What an optimal P, Q and G certificate looks like

Example 1: dihydroxycarbene with its C–O3 bond stretched to 1.75 Å, in 6-31G*

Dihydroxycarbene (CH₂O₂, SMILES O[C]O, with its heavy atoms numbered from the left), with its C–O3 bond stretched from 1.29 to 1.75 Å. Its nuclei are fixed at these points, in Å:
O1 0.087 −1.245 0
C −0.662 −0.197 0
O3 0.135 1.361 0
H4 1.068 −1.092 0
H5 1.127 1.353 0
We keep 18 electrons in 43 localized RHF/6-31G* orbitals, and freeze 6 core electrons. Filled in Hartree–Fock: 1 = sp(O1), 2 = σ(O1–C), 3 = πz(O1–C), 4 = σ(O1–H4), 5 = sp(C), 6 = σ(C–O3), 7 = sp(O3), 8 = pz(O3), 9 = σ(O3–H5). Empty: 10 = σ*(O1–C), 11 = πz*(O1–C), 12 = σ*(O1–H4), 13 = σ*(C–O3), 14 = σ*(O3–H5). Outer (empty, and beyond the valence shells): 15–23 = s, px, py, pz, dxy, dyz, dz², dxz, dx²−y² on O1; 24–32 = s, px, py, pz, dxy, dyz, dz², dxz, dx²−y² on C; 33–41 = s, px, py, pz, dxy, dyz, dz², dxz, dx²−y² on O3; 42 = s on H4; 43 = s on H5.

H is the Hamiltonian in these orbitals, defined by its integrals rounded to doubles, and E₀ is its lowest singlet energy, in this finite basis and not the continuum. Energies are in millihartree, measured from the Hartree–Fock energy, rounded to −188.59705 hartree. Hartree–Fock means the solution that our iterations reach, which need not be the lowest. Bounds are proved, rounding errors included, and other numbers are only computed. The bounds are rounded outwards, and the windows between them come from the printed numbers. A solve can stop short of its optimum, usually by under 0.1 millihartree, so two solves of the same program can differ slightly.

A lower bound L comes from a semidefinite program that writes H − L as a sum of squares, plus terms that vanish at this electron number and spin. The P, Q and G conditions supply the squares O†O in which O is a sum of terms a_p a_q (P), of terms a†_p a†_q (Q), or of terms a†_p a_q and a constant (G).

An upper bound comes from a trial state, for which we try two or more choices of orbitals and starting point, suggested by a rough solve of a larger program that also has squares of cubic operators, and keep the most promising. Apart from the bound, we compute the state's second-order perturbation correction, from a random sample of its terms if there are too many to sum.

A selected-CI trial state of about 1 million determinants in localized orbitals gives E₀ ≤ −499.0, and second-order perturbation theory would lower its energy by 16.5. P, Q and G give E₀ ≥ −671.3, so the window between the bounds is 172.3 wide.

Each condition splits into blocks by the spin of O. Singlet P has the terms b(p,q) = (a_p↑ a_q↓ + a_q↑ a_p↓)/√2 and b(p,p) = a_p↑ a_p↓, and singlet Q has their adjoints. Singlet G has e(p,q) = (a†_p↑ a_q↑ + a†_p↓ a_q↓)/√2. For a triplet block we show one spin component, which carries the weight of all three. Every term of G has its Hartree–Fock mean subtracted. A block's weight is the sum of its squared coefficients, its rank counts its orthogonal squares that weigh over 1 millihartree, and its slack is the mean of its squares in the trial state. The slacks add up to the window, apart from rounding. A spin multiplet of squares counts once in the rank, and in full in the weight.
block | rank | weight | slack
singlet P | 582 | 53000 | 26.62
triplet P | 460 | 110000 | 19.28
singlet Q | 27 | 2700 | 9.40
triplet Q | 5 | 270 | 1.27
singlet G | 300 | 79000 | 86.54
triplet G | 186 | 37000 | 29.04

Let Z be a block's Gram matrix, so that its squares sum to Σ Z_AB A†B over its terms A and B. A term's weight is Z_AA. Completing the square on A splits off Z_AA O†O, with O = Σ_B (Z_AB/Z_AA) B. The bound is tight only if O nearly annihilates the ground state. If Hartree–Fock dominates that state, O is built mostly of terms that annihilate Hartree–Fock, and uses the other terms X to cancel what correlation leaves. If X is nearly orthogonal to the rest of those, its best coefficient is about −Σ_B c_B ⟨X†B⟩/⟨X†X⟩, where the c_B are the coefficients of the terms that annihilate Hartree–Fock. Below, means are in the trial state, in thousandths.

Singlet P. Here are some of its heaviest terms.
term | orbitals | weight
b(23,23) | outer dx²−y²(O1) | 400
b(19,19) | outer dxy(O1) | 400
b(41,41) | outer dx²−y²(O3) | 380
b(37,37) | outer dxy(O3) | 360
b(29,29) | outer dyz(C) | 350
b(22,22) | outer dxz(O1) | 350
b(30,30) | outer dz²(C) | 350
b(32,32) | outer dx²−y²(C) | 340

Complete the square on b(23,23). The largest term of O that doesn't annihilate Hartree–Fock is X = b(1,1), for sp(O1), with ⟨X†X⟩ = 978. The largest that do are these.
term B | orbitals | coefficient | ⟨B†B⟩ | ⟨X†B⟩
b(23,23) | outer dx²−y²(O1) | 1.00 | 0.44 | −14
b(19,19) | outer dxy(O1) | 0.81 | 0.49 | −14
b(20,20) | outer dyz(O1) | 0.31 | 0.60 | −14
b(22,22) | outer dxz(O1) | 0.28 | 0.60 | −7
b(21,21) | outer dz²(O1) | 0.18 | 0.59 | −9
b(19,10) | outer dxy(O1) and σ*(O1–C) | 0.11 | 0.24 | −7
b(17,17) | outer py(O1) | 0.11 | 0.98 | −27
b(12,12) | σ*(O1–H4) | 0.10 | 6.9 | −16
These suggest −(−1.00·14 − 0.81·14 − 0.31·14 − 0.28·7 − 0.18·9 − 0.11·7 − 0.11·27 − 0.10·16)/978 = 0.039 for the coefficient of X, and the certificate has 0.080.
With only the terms that annihilate Hartree–Fock, ⟨O†O⟩ would be 5.2. With all its terms it is 3.7.

Complete the square on b(29,29). The largest term of O that doesn't annihilate Hartree–Fock is X = b(5,5), for sp(C), with ⟨X†X⟩ = 960. The largest that do are these.
term B | orbitals | coefficient | ⟨B†B⟩ | ⟨X†B⟩
b(29,29) | outer dyz(C) | 1.00 | 0.13 | −7
b(30,30) | outer dz²(C) | 0.54 | 0.13 | −9
b(32,30) | outer dx²−y²(C) and outer dz²(C) | 0.32 | 0.090 | 5
b(28,28) | outer dxy(C) | 0.30 | 0.23 | −12
b(32,32) | outer dx²−y²(C) | 0.28 | 0.23 | −12
b(31,31) | outer dxz(C) | 0.25 | 0.25 | −13
b(11,11) | πz*(O1–C) | 0.18 | 18.6 | −108
b(30,10) | outer dz²(C) and σ*(O1–C) | −0.15 | 0.17 | 9
These suggest −(−1.00·7 − 0.54·9 + 0.32·5 − 0.30·12 − 0.28·12 − 0.25·13 − 0.18·108 − 0.15·9)/960 = 0.043 for the coefficient of X, and the certificate has 0.092.
With only the terms that annihilate Hartree–Fock, ⟨O†O⟩ would be 4.9. With all its terms it is 2.0.

Triplet P. Here are some of its heaviest terms.
term | orbitals | weight
a39↑ a8↑ | outer dz²(O3) and pz(O3) | 1300
a38↑ a8↑ | outer dyz(O3) and pz(O3) | 1200
a32↑ a5↑ | outer dx²−y²(C) and sp(C) | 1200
a40↑ a8↑ | outer dxz(O3) and pz(O3) | 1200
a28↑ a5↑ | outer dxy(C) and sp(C) | 1100
a21↑ a3↑ | outer dz²(O1) and πz(O1–C) | 1100
a31↑ a5↑ | outer dxz(C) and sp(C) | 1100
a30↑ a5↑ | outer dz²(C) and sp(C) | 1100

Complete the square on a39↑ a8↑. Its largest terms are these.
term B | orbitals | coefficient | ⟨B†B⟩
a39↑ a8↑ | outer dz²(O3) and pz(O3) | 1.00 | 0.58
a38↑ a6↑ | outer dyz(O3) and σ(C–O3) | 0.37 | 1.4
a40↑ a9↑ | outer dxz(O3) and σ(O3–H5) | −0.35 | 1.5
a40↑ a7↑ | outer dxz(O3) and sp(O3) | 0.24 | 1.7
a38↑ a7↑ | outer dyz(O3) and sp(O3) | −0.22 | 1.7
With only the terms that annihilate Hartree–Fock, ⟨O†O⟩ would be 0.33. With all its terms it is 0.33.

Complete the square on a30↑ a5↑. Its largest terms are these.
term B | orbitals | coefficient | ⟨B†B⟩
a30↑ a5↑ | outer dz²(C) and sp(C) | 1.00 | 0.53
a31↑ a3↑ | outer dxz(C) and πz(O1–C) | −0.20 | 1.3
a31↑ a11↑ | outer dxz(C) and πz*(O1–C) | 0.20 | 0.093
a25↑ a5↑ | outer px(C) and sp(C) | −0.20 | 0.71
a27↑ a11↑ | outer pz(C) and πz*(O1–C) | 0.17 | 0.023
a28↑ a2↑ | outer dxy(C) and σ(O1–C) | −0.16 | 1.1
With only the terms that annihilate Hartree–Fock, ⟨O†O⟩ would be 0.19. With all its terms it is 0.18.

Singlet Q. Here are some of its heaviest terms.
term | orbitals | weight
b(4,4)† | σ(O1–H4) | 240
b(2,2)† | σ(O1–C) | 240
b(7,7)† | sp(O3) | 220
b(1,1)† | sp(O1) | 220
b(9,9)† | σ(O3–H5) | 190
b(3,3)† | πz(O1–C) | 140
b(8,8)† | pz(O3) | 140
b(8,7)† | pz(O3) and sp(O3) | 130

Complete the square on b(4,4)†. The largest term of O that doesn't annihilate Hartree–Fock is X = b(12,12)†, for σ*(O1–H4), with ⟨X†X⟩ = 981. The largest that do are these.
term B | orbitals | coefficient | ⟨B†B⟩ | ⟨X†B⟩
b(4,4)† | σ(O1–H4) | 1.00 | 8.0 | −75
b(1,1)† | sp(O1) | 0.21 | 5.0 | −16
b(3,3)† | πz(O1–C) | 0.19 | 8.8 | −10
b(2,2)† | σ(O1–C) | 0.16 | 4.8 | −7
b(12,1)† | σ*(O1–H4) and sp(O1) | 0.08 | 12.3 | −4
These suggest −(−1.00·75 − 0.21·16 − 0.19·10 − 0.16·7 − 0.08·4)/981 = 0.083 for the coefficient of X, and the certificate has 0.108.
With only the terms that annihilate Hartree–Fock, ⟨O†O⟩ would be 11.1. With all its terms it is 3.4.

Triplet Q. Here are some of its heaviest terms.
term | orbitals | weight
a†11↑ a†3↑ | πz*(O1–C) and πz(O1–C) | 65
a†10↑ a†2↑ | σ*(O1–C) and σ(O1–C) | 52
a†12↑ a†4↑ | σ*(O1–H4) and σ(O1–H4) | 31
a†8↑ a†6↑ | pz(O3) and σ(C–O3) | 26
a†13↑ a†6↑ | σ*(C–O3) and σ(C–O3) | 16
a†8↑ a†7↑ | pz(O3) and sp(O3) | 10

Complete the square on a†11↑ a†3↑. The largest term of O that doesn't annihilate Hartree–Fock is X = a†18↑ a†11↑, for outer pz(O1) and πz*(O1–C), with ⟨X†X⟩ = 957. The largest that do are these.
term B | orbitals | coefficient | ⟨B†B⟩ | ⟨X†B⟩
a†11↑ a†3↑ | πz*(O1–C) and πz(O1–C) | 1.00 | 10.7 | −5
a†10↑ a†2↑ | σ*(O1–C) and σ(O1–C) | 0.89 | 5.7 | 0
a†12↑ a†4↑ | σ*(O1–H4) and σ(O1–H4) | 0.62 | 5.5 | 0
a†13↑ a†1↑ | σ*(C–O3) and sp(O1) | 0.27 | 11.0 | 0
a†18↑ a†3↑ | outer pz(O1) and πz(O1–C) | −0.24 | 18.2 | 31
a†13↑ a†6↑ | σ*(C–O3) and σ(C–O3) | −0.24 | 9.0 | 0
a†10↑ a†4↑ | σ*(O1–C) and σ(O1–H4) | 0.20 | 14.4 | 0
a†13↑ a†4↑ | σ*(C–O3) and σ(O1–H4) | −0.18 | 14.2 | 0
These suggest −(−1.00·5 − 0.24·31)/957 = 0.013 for the coefficient of X, and the certificate has 0.019.
With only the terms that annihilate Hartree–Fock, ⟨O†O⟩ would be 15.0. With all its terms it is 14.9.

Singlet G. Here are some of its heaviest terms.
term | orbitals | weight
e(8,39) | outer dz²(O3) → pz(O3) | 760
e(3,21) | outer dz²(O1) → πz(O1–C) | 700
e(8,36) | outer pz(O3) → pz(O3) | 690
e(2,10) | σ*(O1–C) → σ(O1–C) | 680
e(8,38) | outer dyz(O3) → pz(O3) | 660
e(8,40) | outer dxz(O3) → pz(O3) | 650
e(9,14) | σ*(O3–H5) → σ(O3–H5) | 630
e(3,18) | outer pz(O1) → πz(O1–C) | 620

Complete the square on e(8,39). The largest term of O that doesn't annihilate Hartree–Fock is X = e(39,8), for pz(O3) → outer dz²(O3), with ⟨X†X⟩ = 979. The largest that do are these.
term B | orbitals | coefficient | ⟨B†B⟩ | ⟨X†B⟩
e(8,39) | outer dz²(O3) → pz(O3) | 1.00 | 2.3 | −23
e(6,38) | outer dyz(O3) → σ(C–O3) | −0.66 | 1.2 | 21
e(9,40) | outer dxz(O3) → σ(O3–H5) | 0.62 | 1.3 | −21
e(7,38) | outer dyz(O3) → sp(O3) | 0.43 | 0.56 | −14
e(7,40) | outer dxz(O3) → sp(O3) | −0.41 | 0.51 | 13
e(7,36) | outer pz(O3) → sp(O3) | −0.24 | 0.47 | 7
e(7,8) | pz(O3) → sp(O3) | 0.23 | 12.4 | 0
e(36,33) | outer s(O3) → outer pz(O3) | 0.19 | 3.3 | 0
These suggest −(−1.00·23 − 0.66·21 − 0.62·21 − 0.43·14 − 0.41·13 − 0.24·7)/979 = 0.064 for the coefficient of X, and the certificate has 0.086.
With only the terms that annihilate Hartree–Fock, ⟨O†O⟩ would be 13.6. With all its terms it is 2.4.

Complete the square on e(3,18). The largest term of O that doesn't annihilate Hartree–Fock is X = e(12,4), for σ(O1–H4) → σ*(O1–H4), with ⟨X†X⟩ = 985. The largest that do are these.
term B | orbitals | coefficient | ⟨B†B⟩ | ⟨X†B⟩
e(3,18) | outer pz(O1) → πz(O1–C) | 1.00 | 7.4 | 40
e(1,15) | outer s(O1) → sp(O1) | 0.47 | 2.3 | 18
e(1,17) | outer py(O1) → sp(O1) | −0.38 | 5.0 | −32
e(4,12) | σ*(O1–H4) → σ(O1–H4) | −0.37 | 12.8 | −75
e(2,10) | σ*(O1–C) → σ(O1–C) | −0.33 | 12.9 | −28
e(4,16) | outer px(O1) → σ(O1–H4) | 0.32 | 1.5 | 12
These suggest −(1.00·40 + 0.47·18 + 0.38·32 + 0.37·75 + 0.33·28 + 0.32·12)/985 = −0.103 for the coefficient of X, and the certificate has −0.134.
With only the terms that annihilate Hartree–Fock, ⟨O†O⟩ would be 69.6. With all its terms it is 4.9.

Triplet G. Here are some of its heaviest terms.
term | orbitals | weight
a†9↓ a43↑ | outer s(H5) → σ(O3–H5) | 730
a†4↓ a42↑ | outer s(H4) → σ(O1–H4) | 720
a†8↓ a39↑ | outer dz²(O3) → pz(O3) | 500
a†3↓ a21↑ | outer dz²(O1) → πz(O1–C) | 470
a†5↓ a32↑ | outer dx²−y²(C) → sp(C) | 450
a†8↓ a38↑ | outer dyz(O3) → pz(O3) | 420
a†5↓ a31↑ | outer dxz(C) → sp(C) | 410
a†5↓ a28↑ | outer dxy(C) → sp(C) | 400

Complete the square on a†9↓ a43↑. The largest term of O that doesn't annihilate Hartree–Fock is X = a†14↓ a9↑, for σ(O3–H5) → σ*(O3–H5), with ⟨X†X⟩ = 976. The largest that do are these.
term B | orbitals | coefficient | ⟨B†B⟩ | ⟨X†B⟩
a†9↓ a43↑ | outer s(H5) → σ(O3–H5) | 1.00 | 0.54 | 9
a†9↓ a14↑ | σ*(O3–H5) → σ(O3–H5) | 0.33 | 8.1 | 82
a†9↓ a41↑ | outer dx²−y²(O3) → σ(O3–H5) | 0.30 | 0.31 | 4
a†9↓ a34↑ | outer px(O3) → σ(O3–H5) | 0.21 | 0.41 | −11
a†14↓ a43↑ | outer s(H5) → σ*(O3–H5) | 0.19 | 0.75 | 1
a†9↓ a39↑ | outer dz²(O3) → σ(O3–H5) | −0.19 | 0.26 | −2
a†7↓ a41↑ | outer dx²−y²(O3) → sp(O3) | −0.11 | 0.55 | 7
These suggest −(1.00·9 + 0.33·82 + 0.30·4 − 0.21·11 + 0.19·1 + 0.19·2 − 0.11·7)/976 = −0.036 for the coefficient of X, and the certificate has −0.041.
With only the terms that annihilate Hartree–Fock, ⟨O†O⟩ would be 1.7. With all its terms it is 0.28.

Complete the square on a†8↓ a39↑. The largest term of O that doesn't annihilate Hartree–Fock is X = a†39↓ a8↑, for pz(O3) → outer dz²(O3), with ⟨X†X⟩ = 977. The largest that do are these.
term B | orbitals | coefficient | ⟨B†B⟩ | ⟨X†B⟩
a†8↓ a39↑ | outer dz²(O3) → pz(O3) | 1.00 | 0.72 | 23
a†6↓ a38↑ | outer dyz(O3) → σ(C–O3) | −0.65 | 0.34 | 3
a†9↓ a40↑ | outer dxz(O3) → σ(O3–H5) | 0.64 | 0.30 | −2
a†7↓ a38↑ | outer dyz(O3) → sp(O3) | 0.43 | 0.45 | −2
a†7↓ a40↑ | outer dxz(O3) → sp(O3) | −0.42 | 0.49 | 1
a†7↓ a36↑ | outer pz(O3) → sp(O3) | −0.25 | 1.1 | −1
These suggest −(1.00·23 − 0.65·3 − 0.64·2 − 0.43·2 − 0.42·1 + 0.25·1)/977 = −0.019 for the coefficient of X, and the certificate has −0.031.
With only the terms that annihilate Hartree–Fock, ⟨O†O⟩ would be 1.5. With all its terms it is 1.3.

Example 2: dihydroxycarbene with its C–O3 bond stretched to 1.50 Å, in 6-31G*

The definitions and methods carry over from above, with every symbol now referring to this example.

Dihydroxycarbene (CH₂O₂, SMILES O[C]O, with its heavy atoms numbered from the left), with its C–O3 bond stretched from 1.29 to 1.50 Å. Its nuclei are fixed at these points, in Å:
O1 0.13 −1.162 0
C −0.619 −0.114 0
O3 0.064 1.222 0
H4 1.11 −1.008 0
H5 1.056 1.214 0
We keep 18 electrons in 43 localized RHF/6-31G* orbitals, and freeze 6 core electrons. Filled in Hartree–Fock: 1 = sp(O1), 2 = pz(O1), 3 = σ(O1–C), 4 = σ(O1–H4), 5 = sp(C), 6 = σ(C–O3), 7 = sp(O3), 8 = pz(O3), 9 = σ(O3–H5). Empty: 10 = σ*(O1–C), 11 = σ*(O1–H4), 12 = pz(C), 13 = σ*(C–O3), 14 = σ*(O3–H5). Outer (empty, and beyond the valence shells): 15–23 = s, px, py, pz, dxy, dyz, dz², dxz, dx²−y² on O1; 24–32 = s, px, py, pz, dxy, dyz, dz², dxz, dx²−y² on C; 33–41 = s, px, py, pz, dxy, dyz, dz², dxz, dx²−y² on O3; 42 = s on H4; 43 = s on H5.

Energies are in millihartree, measured from the Hartree–Fock energy, rounded to −188.64794 hartree.

A selected-CI trial state of about 1 million determinants in localized orbitals gives E₀ ≤ −488.0, and second-order perturbation theory would lower its energy by 16.3. P, Q and G give E₀ ≥ −659.1, so the window between the bounds is 171.1 wide.

block | rank | weight | slack
singlet P | 586 | 54000 | 26.44
triplet P | 463 | 110000 | 19.85
singlet Q | 26 | 2700 | 8.84
triplet Q | 4 | 240 | 1.13
singlet G | 305 | 80000 | 86.03
triplet G | 187 | 38000 | 28.74

Singlet P. Here are some of its heaviest terms.
term | orbitals | weight
b(23,23) | outer dx²−y²(O1) | 400
b(41,41) | outer dx²−y²(O3) | 390
b(19,19) | outer dxy(O1) | 390
b(37,37) | outer dxy(O3) | 370
b(30,30) | outer dz²(C) | 350
b(29,29) | outer dyz(C) | 350
b(22,22) | outer dxz(O1) | 340
b(20,20) | outer dyz(O1) | 340

Complete the square on b(23,23). The largest term of O that doesn't annihilate Hartree–Fock is X = b(1,1), for sp(O1), with ⟨X†X⟩ = 979. The largest that do are these.
term B | orbitals | coefficient | ⟨B†B⟩ | ⟨X†B⟩
b(23,23) | outer dx²−y²(O1) | 1.00 | 0.44 | −14
b(19,19) | outer dxy(O1) | 0.80 | 0.49 | −14
b(20,20) | outer dyz(O1) | 0.32 | 0.61 | −14
b(22,22) | outer dxz(O1) | 0.28 | 0.60 | −7
b(21,21) | outer dz²(O1) | 0.18 | 0.60 | −9
b(19,10) | outer dxy(O1) and σ*(O1–C) | 0.11 | 0.24 | −8
These suggest −(−1.00·14 − 0.80·14 − 0.32·14 − 0.28·7 − 0.18·9 − 0.11·8)/979 = 0.035 for the coefficient of X, and the certificate has 0.080.
With only the terms that annihilate Hartree–Fock, ⟨O†O⟩ would be 5.3. With all its terms it is 3.7.

Complete the square on b(29,29). The largest term of O that doesn't annihilate Hartree–Fock is X = b(5,5), for sp(C), with ⟨X†X⟩ = 963. The largest that do are these.
term B | orbitals | coefficient | ⟨B†B⟩ | ⟨X†B⟩
b(29,29) | outer dyz(C) | 1.00 | 0.13 | −6
b(30,30) | outer dz²(C) | 0.49 | 0.13 | −9
b(28,28) | outer dxy(C) | 0.29 | 0.24 | −13
b(32,30) | outer dx²−y²(C) and outer dz²(C) | 0.27 | 0.11 | 7
b(32,32) | outer dx²−y²(C) | 0.25 | 0.24 | −12
b(31,31) | outer dxz(C) | 0.24 | 0.27 | −14
b(12,12) | pz(C) | 0.18 | 17.5 | −103
These suggest −(−1.00·6 − 0.49·9 − 0.29·13 + 0.27·7 − 0.25·12 − 0.24·14 − 0.18·103)/963 = 0.039 for the coefficient of X, and the certificate has 0.085.
With only the terms that annihilate Hartree–Fock, ⟨O†O⟩ would be 4.3. With all its terms it is 2.0.

Triplet P. Here are some of its heaviest terms.
term | orbitals | weight
a39↑ a8↑ | outer dz²(O3) and pz(O3) | 1300
a28↑ a5↑ | outer dxy(C) and sp(C) | 1200
a32↑ a5↑ | outer dx²−y²(C) and sp(C) | 1200
a31↑ a5↑ | outer dxz(C) and sp(C) | 1100
a21↑ a2↑ | outer dz²(O1) and pz(O1) | 1100
a30↑ a5↑ | outer dz²(C) and sp(C) | 1100
a38↑ a8↑ | outer dyz(O3) and pz(O3) | 1100
a40↑ a8↑ | outer dxz(O3) and pz(O3) | 1100

Complete the square on a39↑ a8↑. Its largest terms are these.
term B | orbitals | coefficient | ⟨B†B⟩
a39↑ a8↑ | outer dz²(O3) and pz(O3) | 1.00 | 0.57
a40↑ a9↑ | outer dxz(O3) and σ(O3–H5) | −0.36 | 1.5
a38↑ a6↑ | outer dyz(O3) and σ(C–O3) | 0.33 | 1.5
a38↑ a7↑ | outer dyz(O3) and sp(O3) | −0.29 | 1.5
a40↑ a7↑ | outer dxz(O3) and sp(O3) | 0.22 | 1.8
With only the terms that annihilate Hartree–Fock, ⟨O†O⟩ would be 0.33. With all its terms it is 0.33.

Complete the square on a30↑ a5↑. Its largest terms are these.
term B | orbitals | coefficient | ⟨B†B⟩
a30↑ a5↑ | outer dz²(C) and sp(C) | 1.00 | 0.53
a31↑ a2↑ | outer dxz(C) and pz(O1) | −0.21 | 1.5
a25↑ a5↑ | outer px(C) and sp(C) | −0.21 | 0.54
a31↑ a12↑ | outer dxz(C) and pz(C) | −0.20 | 0.092
a31↑ a8↑ | outer dxz(C) and pz(O3) | −0.16 | 1.6
a28↑ a3↑ | outer dxy(C) and σ(O1–C) | −0.15 | 1.1
With only the terms that annihilate Hartree–Fock, ⟨O†O⟩ would be 0.20. With all its terms it is 0.20.

Singlet Q. Here are some of its heaviest terms.
term | orbitals | weight
b(3,3)† | σ(O1–C) | 240
b(7,7)† | sp(O3) | 230
b(4,4)† | σ(O1–H4) | 230
b(1,1)† | sp(O1) | 230
b(9,9)† | σ(O3–H5) | 210
b(6,6)† | σ(C–O3) | 170
b(2,2)† | pz(O1) | 140
b(8,8)† | pz(O3) | 140

Complete the square on b(3,3)†. The largest term of O that doesn't annihilate Hartree–Fock is X = b(10,10)†, for σ*(O1–C), with ⟨X†X⟩ = 977. The largest that do are these.
term B | orbitals | coefficient | ⟨B†B⟩ | ⟨X†B⟩
b(3,3)† | σ(O1–C) | 1.00 | 4.8 | −52
b(2,2)† | pz(O1) | 0.26 | 8.1 | −13
b(1,1)† | sp(O1) | 0.20 | 4.9 | −12
b(4,4)† | σ(O1–H4) | 0.15 | 8.2 | −6
b(4,1)† | σ(O1–H4) and sp(O1) | −0.07 | 2.3 | 0
b(10,3)† | σ*(O1–C) and σ(O1–C) | 0.05 | 14.2 | −3
b(10,5)† | σ*(O1–C) and sp(C) | −0.05 | 28.2 | 18
These suggest −(−1.00·52 − 0.26·13 − 0.20·12 − 0.15·6 − 0.05·3 − 0.05·18)/977 = 0.061 for the coefficient of X, and the certificate has 0.086.
With only the terms that annihilate Hartree–Fock, ⟨O†O⟩ would be 9.1. With all its terms it is 3.7.

Triplet Q. Here are some of its heaviest terms.
term | orbitals | weight
a†12↑ a†2↑ | pz(C) and pz(O1) | 46
a†10↑ a†3↑ | σ*(O1–C) and σ(O1–C) | 41
a†11↑ a†4↑ | σ*(O1–H4) and σ(O1–H4) | 33
a†13↑ a†6↑ | σ*(C–O3) and σ(C–O3) | 32
a†14↑ a†9↑ | σ*(O3–H5) and σ(O3–H5) | 17
a†12↑ a†8↑ | pz(C) and pz(O3) | 11

Complete the square on a†12↑ a†2↑. The largest term of O that doesn't annihilate Hartree–Fock is X = a†18↑ a†12↑, for outer pz(O1) and pz(C), with ⟨X†X⟩ = 960. The largest that do are these.
term B | orbitals | coefficient | ⟨B†B⟩ | ⟨X†B⟩
a†12↑ a†2↑ | pz(C) and pz(O1) | 1.00 | 10.8 | −5
a†10↑ a†3↑ | σ*(O1–C) and σ(O1–C) | −0.95 | 5.8 | 0
a†11↑ a†4↑ | σ*(O1–H4) and σ(O1–H4) | −0.75 | 5.2 | 0
a†13↑ a†6↑ | σ*(C–O3) and σ(C–O3) | 0.40 | 7.1 | 0
a†12↑ a†8↑ | pz(C) and pz(O3) | 0.28 | 11.9 | −1
a†13↑ a†3↑ | σ*(C–O3) and σ(O1–C) | 0.25 | 13.1 | 0
a†18↑ a†2↑ | outer pz(O1) and pz(O1) | 0.24 | 16.8 | −31
a†13↑ a†1↑ | σ*(C–O3) and sp(O1) | −0.22 | 11.3 | 0
These suggest −(−1.00·5 − 0.28·1 − 0.24·31)/960 = 0.013 for the coefficient of X, and the certificate has 0.020.
With only the terms that annihilate Hartree–Fock, ⟨O†O⟩ would be 16.9. With all its terms it is 16.9.

Singlet G. Here are some of its heaviest terms.
term | orbitals | weight
e(8,39) | outer dz²(O3) → pz(O3) | 750
e(2,21) | outer dz²(O1) → pz(O1) | 710
e(3,10) | σ*(O1–C) → σ(O1–C) | 680
e(8,36) | outer pz(O3) → pz(O3) | 680
e(8,38) | outer dyz(O3) → pz(O3) | 650
e(8,40) | outer dxz(O3) → pz(O3) | 640
e(2,20) | outer dyz(O1) → pz(O1) | 640
e(9,14) | σ*(O3–H5) → σ(O3–H5) | 630

Complete the square on e(8,39). The largest term of O that doesn't annihilate Hartree–Fock is X = e(39,8), for pz(O3) → outer dz²(O3), with ⟨X†X⟩ = 979. The largest that do are these.
term B | orbitals | coefficient | ⟨B†B⟩ | ⟨X†B⟩
e(8,39) | outer dz²(O3) → pz(O3) | 1.00 | 2.3 | −22
e(9,40) | outer dxz(O3) → σ(O3–H5) | 0.62 | 1.2 | −20
e(6,38) | outer dyz(O3) → σ(C–O3) | −0.58 | 1.1 | 18
e(7,38) | outer dyz(O3) → sp(O3) | 0.54 | 0.82 | −17
e(7,40) | outer dxz(O3) → sp(O3) | −0.37 | 0.46 | 12
These suggest −(−1.00·22 − 0.62·20 − 0.58·18 − 0.54·17 − 0.37·12)/979 = 0.060 for the coefficient of X, and the certificate has 0.086.
With only the terms that annihilate Hartree–Fock, ⟨O†O⟩ would be 14.4. With all its terms it is 2.6.

Complete the square on e(8,38). The largest term of O that doesn't annihilate Hartree–Fock is X = e(38,8), for pz(O3) → outer dyz(O3), with ⟨X†X⟩ = 979. The largest that do are these.
term B | orbitals | coefficient | ⟨B†B⟩ | ⟨X†B⟩
e(8,38) | outer dyz(O3) → pz(O3) | 1.00 | 1.9 | −17
e(9,37) | outer dxy(O3) → σ(O3–H5) | 0.52 | 1.2 | −15
e(6,41) | outer dx²−y²(O3) → σ(C–O3) | 0.52 | 1.0 | −13
e(6,39) | outer dz²(O3) → σ(C–O3) | 0.49 | 0.46 | −13
e(7,39) | outer dz²(O3) → sp(O3) | −0.46 | 0.48 | 12
These suggest −(−1.00·17 − 0.52·15 − 0.52·13 − 0.49·13 − 0.46·12)/979 = 0.044 for the coefficient of X, and the certificate has 0.075.
With only the terms that annihilate Hartree–Fock, ⟨O†O⟩ would be 14.6. With all its terms it is 3.1.

Triplet G. Here are some of its heaviest terms.
term | orbitals | weight
a†9↓ a43↑ | outer s(H5) → σ(O3–H5) | 720
a†4↓ a42↑ | outer s(H4) → σ(O1–H4) | 710
a†8↓ a39↑ | outer dz²(O3) → pz(O3) | 500
a†2↓ a21↑ | outer dz²(O1) → pz(O1) | 480
a†5↓ a32↑ | outer dx²−y²(C) → sp(C) | 420
a†8↓ a38↑ | outer dyz(O3) → pz(O3) | 410
a†8↓ a40↑ | outer dxz(O3) → pz(O3) | 390
a†2↓ a20↑ | outer dyz(O1) → pz(O1) | 390

Complete the square on a†9↓ a43↑. The largest term of O that doesn't annihilate Hartree–Fock is X = a†14↓ a9↑, for σ(O3–H5) → σ*(O3–H5), with ⟨X†X⟩ = 977. The largest that do are these.
term B | orbitals | coefficient | ⟨B†B⟩ | ⟨X†B⟩
a†9↓ a43↑ | outer s(H5) → σ(O3–H5) | 1.00 | 0.51 | 10
a†9↓ a14↑ | σ*(O3–H5) → σ(O3–H5) | 0.33 | 7.7 | 79
a†9↓ a41↑ | outer dx²−y²(O3) → σ(O3–H5) | 0.28 | 0.30 | 4
a†9↓ a34↑ | outer px(O3) → σ(O3–H5) | 0.24 | 0.37 | −11
a†14↓ a43↑ | outer s(H5) → σ*(O3–H5) | 0.19 | 0.72 | 2
a†9↓ a39↑ | outer dz²(O3) → σ(O3–H5) | −0.18 | 0.26 | −2
These suggest −(1.00·10 + 0.33·79 + 0.28·4 − 0.24·11 + 0.19·2 + 0.18·2)/977 = −0.036 for the coefficient of X, and the certificate has −0.041.
With only the terms that annihilate Hartree–Fock, ⟨O†O⟩ would be 1.7. With all its terms it is 0.29.

Complete the square on a†8↓ a40↑. The largest term of O that doesn't annihilate Hartree–Fock is X = a†14↓ a7↑, for sp(O3) → σ*(O3–H5), with ⟨X†X⟩ = 975. The largest that do are these.
term B | orbitals | coefficient | ⟨B†B⟩ | ⟨X†B⟩
a†8↓ a40↑ | outer dxz(O3) → pz(O3) | 1.00 | 0.61 | 3
a†9↓ a41↑ | outer dx²−y²(O3) → σ(O3–H5) | 0.60 | 0.30 | 1
a†6↓ a37↑ | outer dxy(O3) → σ(C–O3) | −0.56 | 0.33 | 2
a†9↓ a39↑ | outer dz²(O3) → σ(O3–H5) | −0.52 | 0.26 | −1
a†7↓ a37↑ | outer dxy(O3) → sp(O3) | 0.51 | 0.55 | 7
These suggest −(1.00·3 + 0.60·1 − 0.56·2 + 0.52·1 + 0.51·7)/975 = −0.007 for the coefficient of X, and the certificate has −0.039.
With only the terms that annihilate Hartree–Fock, ⟨O†O⟩ would be 2.0. With all its terms it is 1.7.